Envelope bounds from Coulomb and oscillator tangents

(a) A particle in three dimensions has H = −∇² + V with V = 8 ln(r² + 2) − 1/(2r) (ħ²/2m = 1). E(n, ℓ) is the level with n radial nodes and angular momentum ℓ. Enclose E(0, 2), E(0, 8) and E(1, 0).
(b) As in (a), with V = 8 ln(r² + 2) − 8/r.

Bounds are rounded outwards (lower ones down, upper ones up). Percentage gaps come from the rounded numbers as printed.

(a) Here V′ = 1/(2r²) + 16r/(r² + 2), and
  (r²V′)′ = 16r²(r² + 6)/(r² + 2)² ≥ 0
  (V′/r)′ = −32r/(r² + 2)² − 3/(2r⁴) ≤ 0
So V is convex in −1/r and concave in r². It lies above each tangent A − Z/r, with levels A − Z²/(2n + 2ℓ + 2)², and below each tangent B + ω²r², with levels B + ω(4n + 2ℓ + 3).

E(0, 2). The best Coulomb contact solves r³V′ = 18, near r = 1.45. At r = 3/2, Z = r²V′ = 449/34 and A = V + rV′ = 144/17 + 8 ln(17/4), so E ≥ 144/17 + 8 ln(17/4) − (449/204)² > 15.20. For the oscillator r³V′ = 49/2 near 1.62. At r = 3/2, ω² = V′/(2r) = 898/459 and B = V − rV′/2 = 8 ln(17/4) − 161/34, so E ≤ 8 ln(17/4) − 161/34 + 7√(898/459) < 16.64.

E(0, 8). The best Coulomb contact solves r³V′ = 162, near r = 3.42. At r = 7/2, Z = r²V′ = 5545/114 and A = V + rV′ = 784/57 + 8 ln(57/4), so E ≥ 784/57 + 8 ln(57/4) − (5545/2052)² > 27.70. For the oscillator r³V′ = 361/2 near 3.59. At r = 7/2, ω² = V′/(2r) = 11090/19551 and B = V − rV′/2 = 8 ln(57/4) − 5659/798, so E ≤ 8 ln(57/4) − 5659/798 + 19√(11090/19551) < 28.48.

E(1, 0). The best Coulomb contact solves r³V′ = 8, near r = 1.11. At r = 1, Z = r²V′ = 35/6 and A = V + rV′ = 16/3 + 8 ln 3, so E ≥ 16/3 + 8 ln 3 − (35/24)² > 11.99. For the oscillator r³V′ = 49/2 near 1.62. At r = 3/2, ω² = V′/(2r) = 898/459 and B = V − rV′/2 = 8 ln(17/4) − 161/34, so E ≤ 8 ln(17/4) − 161/34 + 7√(898/459) < 16.64.

The bounds, and their gap as a share of the state's kinetic energy, are
level | lower | upper | numerical (uncertified) | kinetic energy (uncertified) | gap
E(0, 2) | 15.20 | 16.64 | 16.196 | 4.46 | 32%
E(0, 8) | 27.70 | 28.48 | 28.105 | 6.90 | 11%
E(1, 0) | 11.99 | 16.64 | 15.646 | 4.26 | 109%

(b) Here V′ = 8/r² + 16r/(r² + 2), and
  (r²V′)′ = 16r²(r² + 6)/(r² + 2)² ≥ 0
  (V′/r)′ = −32r/(r² + 2)² − 24/r⁴ ≤ 0
So V is convex in −1/r and concave in r².

E(0, 2). The best Coulomb contact solves r³V′ = 18, near r = 1.16. At r = 6/5, Z = r²V′ = 3448/215 and A = V + rV′ = 288/43 + 8 ln(86/25), so E ≥ 288/43 + 8 ln(86/25) − (1724/645)² > 9.43. For the oscillator r³V′ = 49/2 near 1.34. At r = 4/3, ω² = V′/(2r) = 1035/272 and B = V − rV′/2 = 8 ln(34/9) − 217/17, so E ≤ 8 ln(34/9) − 217/17 + 7√(1035/272) < 11.53.

E(0, 8). The best Coulomb contact solves r³V′ = 162, near r = 3.19. At r = 13/4, Z = r²V′ = 10396/201 and A = V + rV′ = 2704/201 + 8 ln(201/16), so E ≥ 2704/201 + 8 ln(201/16) − (5198/1809)² > 25.44. For the oscillator r³V′ = 361/2 near 3.36. At r = 7/2, ω² = V′/(2r) = 12800/19551 and B = V − rV′/2 = 8 ln(57/4) − 4112/399, so E ≤ 8 ln(57/4) − 4112/399 + 19√(12800/19551) < 26.33.

E(1, 0). The best Coulomb contact solves r³V′ = 8, near r = 0.751. At r = 2/3, Z = r²V′ = 328/33 and A = V + rV′ = 32/11 + 8 ln(22/9), so E ≥ 32/11 + 8 ln(22/9) − (82/33)² > 3.88. For the oscillator r³V′ = 49/2 near 1.34. At r = 3/2, ω² = V′/(2r) = 1408/459 and B = V − rV′/2 = 8 ln(17/4) − 208/17, so E ≤ 8 ln(17/4) − 208/17 + 7√(1408/459) < 11.61.

The bounds, and their gap as a share of the state's kinetic energy, are
level | lower | upper | numerical (uncertified) | kinetic energy (uncertified) | gap
E(0, 2) | 9.43 | 11.53 | 10.379 | 6.96 | 30%
E(0, 8) | 25.44 | 26.33 | 25.848 | 7.93 | 11%
E(1, 0) | 3.88 | 11.61 | 6.078 | 8.83 | 88%